A donor in a prolate valley and a parabolic well

The masses along x, y and z are 1, 1 and 2. In effective atomic units H = ½p_x² + ½p_y² + 0.25p_z² + 0.0625z² − 1/r. Enclose E, the lowest level with L_z = m = 0 and even parity under z → −z, in the 3D continuum.

Bounds are rounded outwards (lower ones down, upper ones up). Gaps and percentages come from the printed numbers.

Without the attraction the spectrum starts at E₀ = 0.125, the zero-point energy of the well.

Lowering every inverse mass to 0.5 and dropping the harmonic term leaves a Coulomb level with n = 1, so E ≥ −1/(2·0.5·1²) ≥ −1.0000. The kinetic energy contains 0.25(p_x² + p_y² + p_z²) and 0.25(p_x² + p_y²). Each can take part of the charge, as a Coulomb problem in 3 and 2 dimensions with n ≥ 1 and 1/2. Shares in the ratio 0.5 : 0.125 give E ≥ −1/1.25 ≥ −0.8000. From above, the trial function e^(−λr) with nℓ = 1s has ⟨H⟩ = (5/12)λ² − λ + 0.0625/λ², and λ = 1.3 gives E ≤ −0.5588.

To prove E ≥ ε, show that H − ε has no negative eigenvalue. For a share t of the kinetic energy, write H − ε = [t(p² + λ²)/2 − 1/r] + W. The bracket is diagonal in the Sturmians, which are Coulomb functions with the common exponent λ and ⟨1/r⟩ = 1. Its entries are tλn − 1, with n = radial nodes + ℓ + 1, so only the first few are negative. W is a sum of squares ‖Xψ‖². Projecting each Xψ on a few Sturmians can only lower it, and leaves a finite matrix (Bazley–Fox).

Take t = 0.5, λ = 1.6 and ε = −0.6401, so that W = 0.25(p_x² + p_y²) + 0.0625z² + 0.0001. Drop the last term, which is positive. Let c₁ to c₈ be ψ's coefficients on (nℓ) = 1s, 2s, 3s, 3d, 4s, 4d, 5s, 5d. The bracket is nonnegative on all others, and on these it gives
  −0.2c₁² + 0.6c₂² + 1.4c₃² + 1.4c₄² + 2.2c₅² + 2.2c₆² + 3c₇² + 3c₈².
Projected on n ≤ 3, the term in p_x² + p_y² adds
  0.2400(c₁ + (√2/3)c₂ − (√3/3)c₃ + (√6/3)c₄ − (1/3)c₅ + (1/3)c₆)²
  + 0.2667(c₂ − (√2/2)c₅ + (√2/2)c₆)².
The term in z² adds
  0.01526(c₁ − (3√2/2)c₂ + √3 c₃ + √6 c₄ − (1/2)c₅ − c₆)²
  + 0.03815(c₂ − √6 c₃ − (4√3/5)c₄ + (3√2/2)c₅ + (9√2/5)c₆ − (√10/5)c₇ − (2√7/5)c₈)².
The sum has the diagonal 0.0553, 1.03, 1.75, 1.72, 2.54, 2.62, 3.02, 3.04. Eliminating c₈ down to c₁ gives the pivots 3.04, 3.02, 2.62, 2.53, 1.70, 1.70, 0.951, 0.0079. With no negative pivots, E ≥ −0.6401.

Now every square is projected on n ≤ N + 1 and ℓ ≤ max ℓ + 1. The upper bound is Rayleigh–Ritz's on n ≤ N, with its own λ, and both are checked in interval arithmetic.
N | max ℓ | functions | λ | t | lower | upper | gap/binding | seconds, given λ
1 | 0 | 1 | 1.7 | 0.46 | −0.669 | −0.558 | 0.15 | 0.06
2 | 1 | 2 | 1.6 | 0.49 | −0.632 | −0.560 | 0.10 | 0.06
3 | 2 | 4 | 1.6 | 0.48 | −0.611 | −0.5933 | 0.025 | 0.05
5 | 4 | 9 | 1.6 | 0.47 | −0.6008 | −0.59529 | 0.0076 | 0.06
7 | 6 | 16 | 1.6 | 0.47 | −0.5979 | −0.59556 | 0.0032 | 0.06
10 | 9 | 30 | 1.6 | 0.47 | −0.59655 | −0.595612 | 0.0013 | 0.06
14 | 13 | 56 | 1.6 | 0.47 | −0.59601 | −0.595626 | 5.3e-4 | 0.07
20 | 17 | 108 | 1.6 | 0.47 | −0.59578 | −0.595630 | 2.1e-4 | 0.08
28 | 21 | 198 | 1.6 | 0.47 | −0.595687 | −0.5956308 | 7.8e-5 | 0.1
40 | 27 | 378 | 1.6 | 0.47 | −0.595651 | −0.5956308 | 2.8e-5 | 0.3
55 | 35 | 684 | 1.6 | 0.47 | −0.5956390 | −0.5956309 | 1.1e-5 | 1
The binding energy obeys 0.7206309 ≤ E₀ − E ≤ 0.7206390, and relative gaps use its lower end. The earlier lower bounds fall short of the best upper one by 56% (heaviest mass), 28% (split charge) and 6.2% (the worked projection).

At N = 28 and ε = −0.595687, W = 0.265(p_x² + p_y²) + 0.015|p_z − ½iz|² + 0.05875z² + 0.001587. Without the term in p_x² + p_y², the bound is −1.03; without |p_z − ½iz|², the bound is −0.6023; without z², the bound is −0.620.

Keeping only the lowest angular momenta, at N = 28 and the same λ, with t searched afresh:
max ℓ | its weight in ψ at N = 55 (uncertified) | lower | upper
0 | 0.9716 | −0.608 | −0.560
2 | 0.0275 | −0.59608 | −0.5941
4 | 8.1e-4 | −0.595704 | −0.595566
6 | 3.0e-5 | −0.595688 | −0.595627
8 | 1.4e-6 | −0.595687 | −0.5956305

The best Ritz function's moments (uncertified), with the first trial's in brackets, are ⟨1/r⟩ ≈ 1.28 (1.30), ⟨x² + y²⟩ ≈ 1.44 (1.18), ⟨z²⟩ ≈ 0.366 (0.592), ⟨p_x² + p_y²⟩ ≈ 0.917 (1.13) and ⟨p_z²⟩ ≈ 0.823 (0.563).

Other levels, bounded the same way:
sector | level | lower | upper | level − E ≥ | ≤
m = 1, even in z | 1 | −0.05989 | −0.05987 | 0.53574 | 0.53577
m = 2, even in z | 1 | 0.04803 | 0.04808 | 0.64366 | 0.64372

Varying the coefficient of z²:
coefficient of z² | E₀ | binding at least | at most
0.01 | 0.05 | 0.66631 | 0.66634
0.04 | 0.1 | 0.70409 | 0.70411
0.0625 | 0.125 | 0.72063 | 0.72064
0.16 | 0.2 | 0.76315 | 0.76317